Blume–Emery–Griffiths model on the fcc lattice, with J₁, J₂, K₁ and D

The infinite fcc lattice consists of the integer points (x, y, z) with x + y + z even, with metric R² = x² + y² + z². Each site has a spin S = 0 or ±1, and H = Σ J SᵢSⱼ + Σ K Sᵢ²Sⱼ² + Σ D Sᵢ², counting each pair once, with couplings labelled by symmetry class.

class | R² | example | pairs per site
1 | 2 | (0,0,0) to (1,1,0) | 6
2 | 4 | (0,0,0) to (2,0,0) | 3

Bound the ground-state energy per site, E₀, for (J₁, J₂, K₁, D) = (−3, 2, 2, 7), (5, 5, 2, 3), (3, 1, 3, −1), (3, −1, 2, 3), (4, 1, −1, 3), (4, 1, 2, 1) and (−3, 2, −1, 3).

With spatial averages Q = ⟨S²⟩, C = ⟨SᵢSⱼ⟩ and X = ⟨Sᵢ²Sⱼ²⟩, the energy per site is E = 6J₁C₁ + 3J₂C₂ + 6K₁X₁ + DQ. An inequality that holds in every state of a small cluster can be averaged over all the cluster's symmetry images. That makes it a linear constraint on these moments in any configuration, periodic or not. Below, a, b, c, … are the values on a cluster's sites, in order, and brackets give the classes of their pairs. Each step adds a constraint that the last optimum violates, and minimizes E again. The steps were picked from a wider search, with the final certificate known.

For (−3, 2, 2, 7), E = 7Q − 18C₁ + 6C₂ + 12X₁. Term by term, E ≥ −24 at the moments (Q, C₁, C₂, X₁) = (0, 1, −1, 0).
On the pair a (0,0,0), b (1,1,0) [in class 1], the integer N = b−a has ⟨N⟩ = 0 and ⟨N²⟩ = 2Q − 2C₁, so N(N−1) ≥ 0 gives L₁ = Q − C₁ ≥ 0. It was −1 at the last optimum; now linear programming gives E ≥ −17 at (1, 1, −1, 0).
On the sites of L₁, −ab + a²b² ≥ 0 in all 3² states, so L₂ = −C₁ + X₁ ≥ 0. It was −1; now E ≥ −6 at (0, 0, −1, 0).
On (0,0,0), (2,0,0) [in class 2], a² + b² + 2ab ≥ 0 in all 3² states, so L₃ = Q + C₂ ≥ 0. It was −1; now E ≥ −5 at (1, 1, −1, 1).
On the right triangle a (0,0,0), b (2,0,0), c (1,1,0) [ac, bc in class 1; ab in 2], (2c−a−b)(2c−a−b−1) ≥ 0 gives L₄ = 3Q − 4C₁ + C₂ ≥ 0. It was −2; now E ≥ −2 at (1, 1/2, −1, 1/2).
On the sites of L₁, −a² − b² + a²b² ≥ −1 in all 3² states, so L₅ = 1 − 2Q + X₁ ≥ 0. It was −1/2; now E ≥ −4/3 at (2/3, 1/3, −2/3, 1/3).
On the sites of L₄, a² + b² + 2ab − ac − bc ≥ 0 in all 3³ states, so L₆ = Q − C₁ + C₂ ≥ 0. It was −1/3; now E ≥ 0 at (0, 0, 0, 0).
The certificate is E = L₁ + 11L₂ + 6L₆ + X₁, in which no term is negative. From above, a search of periodic cells suggests S = 0 everywhere. Per cell SᵢSⱼ sums to 0 over 6 and 0 over 3 pairs, which matches the optimum, so E₀ = 0.
Relative to the ordering energy (a uniformly random configuration’s energy minus this one’s), 10, the gap went 240%, 170%, 60%, 50%, 20%, 13%, 0, and dropping one constraint reopens it to 35% (L₂) or 13% (L₆). Dropping just L₁ costs nothing. For general couplings the multipliers are D − 3J₂ on L₁, −6J₁ − D on L₂, 3J₂ on L₆ and 6J₁ + 6K₁ + D on X₁. Varying J₂ alone, the proof holds for 0 ≤ J₂ ≤ 7/3. Above 7/3 the structure is beaten by S = −1 at (0,0,0); S = +1 at (0,0,2); otherwise S = 0, with periods (2,2,0), (2,0,2), (0,2,2) (8-site cell), with moments (1/4, 0, −1/4, 0).

For (5, 5, 2, 3), E = 3Q + 30C₁ + 15C₂ + 12X₁. With L₁ to L₆, E ≥ −36 at (1/2, −1, −1/2, 0).
On the sites of L₁, ab + a²b² ≥ 0 in all 3² states, so L₇ = C₁ + X₁ ≥ 0. It was −1; now E ≥ −30 at (1, −1, −1, 1).
On the sites of L₄, a² + b² + 2ab + ac + bc ≥ 0 in all 3³ states, so L₈ = Q + C₁ + C₂ ≥ 0. It was −1; now E ≥ −15 at (1, −1, 0, 1).
On (0,0,0), (1,1,0), (1,0,1) [all pairs in class 1], 2a² + 2b² + 2c² + 3ab + 3ac + 3bc − a²b² − a²c² − b²c² ≥ 0 in all 3³ states, so L₉ = 2Q + 3C₁ − X₁ ≥ 0. It was −2; now E ≥ −9 at (2/3, −1/3, −1/3, 1/3).
On the square a (1,−1,0), b (0,0,0), c (2,0,0), d (1,1,0), add these lines, whose means follow the arrows:
  a² + b² + c² + d² → 4Q
  2(ab + ac + bd + cd) → 8C₁
  2(ad + bc) → 4C₂
Over 3⁴ states the least sum is 0, so L₁₀ = Q + 2C₁ + C₂ ≥ 0. It was −1/3; now E ≥ −6 at (1/2, 0, −1/2, 0).
On the sites of L₉, −a² − b² − c² + a²b² + a²c² + b²c² ≥ −1 in all 3³ states, so L₁₁ = 1 − 3Q + 3X₁ ≥ 0. It was −1/2; now E ≥ −4 at (1/3, 0, −1/3, 0).
The certificate is E + 4 = 15L₁₀ + 4L₁₁. Take S = −1 at (0,0,0); S = +1 at (0,2,0); otherwise S = 0, with periods (1,0,1), (1,2,−1), (−1,2,1) (4-site cell). Per cell SᵢSⱼ sums to 0 over 24 and −6 over 12 pairs, and the moments are (1/2, 0, −1/2, 1/6), so E₀ = −4.
Relative to the ordering energy, 22/3 + 4 = 34/3, the gap went 282%, 229%, 97%, 44%, 18%, 0, and dropping one constraint reopens it to 44% (L₁₀) or 18% (L₁₁). The simpler choice of S = 0 everywhere has moments (0, 0, 0, 0), so the certificate's nonzero term is L₁₁ = 1, and it lies 4·1 = 4 above the lower bound.

For (3, 1, 3, −1), E = −Q + 18C₁ + 3C₂ + 18X₁. With L₁ to L₁₁, E ≥ −4/3 at (1/3, 0, −1/3, 0).
On the regular tetrahedron a (0,0,0), b (1,1,0), c (1,0,1), d (0,1,1), add:
  −(a² + b² + c² + d²) → −4Q
  a²b² + a²c² + a²d² + b²c² + b²d² + c²d² → 6X₁
Over 3⁴ states the least sum is −1, so L₁₂ = 1 − 4Q + 6X₁ ≥ 0. It was −1/3; now E ≥ −1 at (1/2, −1/6, −1/6, 1/6).
The certificate is E + 1 = 12L₇ + 3L₁₀ + L₁₂. Take S = −1 at (0,0,0); S = +1 at (0,0,2); otherwise S = 0, with periods (2,2,0), (2,0,2), (0,2,2) (8-site cell). Per cell SᵢSⱼ sums to 0 over 48 and −6 over 24 pairs, and the moments are (1/4, 0, −1/4, 0), so E₀ = −1.
Relative to the ordering energy, 22/3 + 1 = 25/3, the gap went 4.0%, 0, and dropping one constraint reopens it to 24% (L₇), 8.0% (L₁₀) or 4.0% (L₁₂). The simpler choice of S = 0 everywhere has moments (0, 0, 0, 0), so the certificate's nonzero term is L₁₂ = 1, and it lies 1 above the lower bound.

For (3, −1, 2, 3), E = 3Q + 18C₁ − 3C₂ + 12X₁. With L₁ to L₁₂, E ≥ −3 at (0, 0, 1, 0).
On the sites of L₃, (a−b)(a−b−1) ≥ 0 gives L₁₃ = Q − C₂ ≥ 0. It was −1; now E ≥ −2 at (2/3, −1/3, 2/3, 1/3).
On the sites of L₁₂, add:
  a² + b² + c² + d² → 4Q
  2(ab + ac + ad + bc + bd + cd) → 12C₁
Over 3⁴ states the least sum is 0, so L₁₄ = Q + 3C₁ ≥ 0. It was −1/3; now E ≥ −1 at (1/2, −1/6, 1/2, 1/6).
The certificate is E + 1 = 6L₇ + L₁₂ + 3L₁₃ + 4L₁₄. Take S = −1 at (0,0,0); S = +1 at (1,0,1); otherwise S = 0, with periods (2,0,0), (0,2,0), (0,0,2) (4-site cell). Per cell SᵢSⱼ sums to −4 over 24 and 6 over 12 pairs, which matches the optimum, so E₀ = −1.
Relative to the ordering energy, 22/3 + 1 = 25/3, the gap went 24%, 12%, 0, and dropping one constraint reopens it to 6.0% (L₇), 24% (L₁₃) or 12% (L₁₄). Dropping just L₁₂ costs nothing. For general couplings the multipliers are 9J₂ + 12K₁ + 3D − 6J₁ on L₇, (2J₁ − 3J₂ − 2K₁ − D)/2 on L₁₂, −3J₂ on L₁₃ and 4J₁ − 3J₂ − 4K₁ − D on L₁₄. Varying J₂ alone, the proof holds for −5/3 ≤ J₂ ≤ −1/3. Above −1/3 the structure is beaten by S = 0 everywhere, with moments (0, 0, 0, 0).

For (4, 1, −1, 3), E = 3Q + 24C₁ + 3C₂ − 6X₁. With L₁ to L₁₄, E ≥ −12 at (1, −1/3, −1/3, 1).
On a (1,−1,0), b (0,0,0), c (2,0,0), d (1,1,0), e (1,0,1), add:
  2(a² + b² + c² + d²) → 8Q
  2(ab + ac + ae + bd + be + cd + ce + de) → 16C₁
  2(ad + bc) → 4C₂
  −(a²b² + a²c² + b²d² + c²d²) → −4X₁
Over 3⁵ states the least sum is 0, so L₁₅ = 2Q + 4C₁ + C₂ − X₁ ≥ 0. It was −2/3; now E ≥ −10 at (1, −1/3, 1/3, 1).
The certificate is E + 10 = 4L₁₄ + 3L₁₅ + 7(1 − Q) + 3(1 − X₁). Take S = −1 where 2x + z ≡ 0, 1 mod 4; otherwise S = +1 (4-site cell). Per cell SᵢSⱼ sums to −8 over 24 and 4 over 12 pairs, which matches the optimum, so E₀ = −10.
Relative to the ordering energy, −2/3 + 10 = 28/3, the gap went 21%, 0, and dropping one constraint reopens it to 21% (L₁₅). Dropping just L₁₄ costs nothing. As C₂ = 1/3 − (4/3)L₁₄ + L₁₅ + (2/3)(1 − Q) − (1 − X₁), any configuration within ε of E₀ has 1/3 − (1/3)ε ≤ C₂ ≤ 1/3 + (1/3)ε.

For (4, 1, 2, 1), E = Q + 24C₁ + 3C₂ + 12X₁. With L₁ to L₁₅, E ≥ −2 at (1/2, −1/6, −1/6, 1/6).
On the regular octahedron a (1,0,−1), b (1,−1,0), c (0,0,0), d (2,0,0), e (1,1,0), f (1,0,1), add:
  a² + b² + c² + d² + e² + f² → 6Q
  2(ab + ac + ad + ae + bc + bd + bf + ce + cf + de + df + ef) → 24C₁
  2(af + be + cd) → 6C₂
Over 3⁶ states the least sum is 0, so L₁₆ = Q + 4C₁ + C₂ ≥ 0. It was −1/3; now E ≥ −1 at (1/2, −1/6, 1/6, 1/6).
The certificate is E + 1 = 9L₇ + L₁₁ + L₁₄ + 3L₁₆. Take S = −1 where 2x + z ≡ 0 mod 4; S = +1 for 2; otherwise S = 0 (4-site cell). Per cell SᵢSⱼ sums to −4 over 24 and 2 over 12 pairs, which matches the optimum, so E₀ = −1.
Relative to the ordering energy, 6 + 1 = 7, the gap went 14%, 0, and dropping one constraint reopens it to 7.1% (L₇), 4.8% (L₁₄) or 14% (L₁₆). Dropping just L₁₁ costs nothing. As Q = 1/2 + (3/2)L₇ − (1/2)L₁₁ − (1/2)L₁₄, any configuration within ε of E₀ has 1/2 − (1/2)ε ≤ Q ≤ 1/2 + (1/6)ε.

For (−3, 2, −1, 3), E = 3Q − 18C₁ + 6C₂ − 6X₁. With L₁ to L₁₆, E ≥ −17 at (1, 2/3, −1/3, 1).
On the sites of L₄, a² + b² + 2c² + 2ab − 2ac − 2bc − a²c² − b²c² ≥ 0 in all 3³ states, so L₁₇ = 2Q − 2C₁ + C₂ − X₁ ≥ 0. It was −2/3; now E ≥ −15 at (1, 1, 1, 1).
The certificate is E + 15 = 6L₁₇ + 9(1 − Q) + 6(1 − C₁). Take S = +1 everywhere. Per cell SᵢSⱼ sums to 6 over 6 and 3 over 3 pairs, which matches the optimum, so E₀ = −15.
Relative to the ordering energy, −2/3 + 15 = 43/3, the gap went 14%, 0, and dropping one constraint reopens it to 14% (L₁₇). For general couplings the multipliers are 3J₂ + 6K₁ on L₂, 3J₂ on L₁₇, 6J₂ − D on (1 − Q) and −6J₁ − 9J₂ − 6K₁ on (1 − C₁). Varying J₂ alone, the proof holds for 2 ≤ J₂ ≤ 8/3.

The searches whose results were kept took 0.6 s.